Barta's bound for the XXZ model on a 14-site fragment of the honeycomb lattice

For 14 spins 1/2, H = Σ (SᵢˣSⱼˣ + SᵢʸSⱼʸ + 2 SᵢᶻSⱼᶻ) over 13 bonds: 1–2, 1–3, 3–6, 4–5, 5–7, 6–8, 7–8, 7–10, 8–11, 9–10, 11–12, 12–13, 13–14. Bound the lowest energy E with total Sᶻ = 0, and the step from E to the lowest energy with Sᶻ = 1.

Bounds are rounded outwards (lower ones down, upper ones up) unless marked “about”, and the stars' minima are rounded down. Errors and the step's range come from the printed bounds.

Rotating the sublattice {1,4,6,7,9,11,13} by π about z (Marshall) makes every exchange element −1/2, so E ≥ min Hψ/ψ for any ψ > 0 on the 3432 configurations with 7 spins down. If a counts antiparallel bonds, ψ = 1 has Hψ/ψ = 6.5 − 1.5a. As a is at most 13 and averages 13×2×7×7/(14×13) = 7, −13 ≤ E ≤ −4.000.

Take ψ = tᵃ with t = 1.57. Exchanging an antiparallel bond's spins adds −½t^(the change in a) to the diagonal energy. The worst configuration at each a:
a | configurations | down spins of the worst | Hψ/ψ
13 | 2 | {1,4,6,7,9,11,13} | −6.5 − ½(4t⁻¹ + 4t⁻² + 4t⁻³ + t⁻⁴) ≥ −9.185
12 | 12 | {1,5,6,7,9,11,13} | −5.5 − ½(t + 4t⁻¹ + 5t⁻² + 2t⁻³) ≥ −8.832
11 | 62 | {1,3,4,7,9,11,13} | −4.5 − ½(t² + t + 4t⁻¹ + 3t⁻² + 2t⁻³) ≥ −8.659
10 | 200 | {1,4,6,7,8,9,13} | −3.5 − ½(t³ + 2 + 6t⁻¹ + t⁻²) ≥ −8.549
9 | 408 | {1,4,6,8,9,11,13} | −2.5 − ½(t⁴ + 2t + 2 + 2t⁻¹ + 2t⁻²) ≥ −9.151
8 | 632 | {2,4,6,8,9,11,13} | −1.5 − ½(t⁴ + t² + 3t + 1 + t⁻¹ + t⁻²) ≥ −9.147
7 | 780 | {1,3,5,7,10,12,13} | −0.5 − ½(t⁴ + 2t² + 4t) ≥ −9.143
6 | 656 | {1,3,4,5,9,11,12} | 0.5 − ½(2t³ + 2t² + 2t) ≥ −7.405
5 | 414 | {1,2,5,7,8,11,12} | 1.5 − ½(2t³ + 2t² + t) ≥ −5.620
4 | 188 | {1,2,4,5,7,8,11} | 2.5 − ½(2t³ + 2t²) ≥ −3.835
3 | 70 | {1…5,7,10} | 3.5 − ½(t⁴ + t² + t) ≥ −1.556
2 | 8 | {1,2,4,5,7,9,10} | 4.5 − ½(t⁴ + t²) ≥ 0.229
So E ≥ −9.185. Raising t worsens the row a = 9, and lowering it a = 13. Numerically, those values of a hold 6.2% and 29% of the true state's weight.

For comparison, a star of d bonds with Sᶻ = m has its lowest level at −Δ/4 − ½√((d+1)²/4 + (Δ² − 1)m²) if |m| ≤ (d − 1)/2, where Δ = 2 is the zz coupling. Its polarized states, at Δd/4, lie higher. H is the sum of the stars of 1, 2 and 3 bonds around {1,4,6,7,9,11,13}, with the minima −0.5 − 2/4, −0.5 − ½√(1.5² + 3×0.5²) and −0.5 − ½√(2² + 3×1²), so E ≥ −2×1 − 4×1.367 − 1.823 = −9.291.

The eigenvector certifies −8.25828 ≤ E ≤ −8.25827. Barta's and Rayleigh's bounds, each optimized, with parameters counted after symmetry and errors relative to that upper end:
  tᵃ (1 parameter): −9.177 (11%) and −7.780 (5.8%)
  a factor per bond (7 parameters): −8.870 (7.4%) and −8.048 (2.5%)
  + pairs at distance 2 (15 parameters): −8.691 (5.2%) and −8.085 (2.1%)
  + all pairs (33 parameters, 0.2 s): −8.394 (1.6%) and −8.2508 (0.090%)
Rayleigh's best t is about 2.419, and at its unrounded value Barta's bound is about −28.3.

With 6 spins down, such functions give [−7.827, −7.6775]. So by them alone the step lies between −7.827 + 8.2508 = 0.4238 and −7.6775 + 8.394 = 0.7165. That sector's eigenvector certifies [−7.68435, −7.68434], and the two eigenvectors narrow the difference to [0.57392, 0.57394].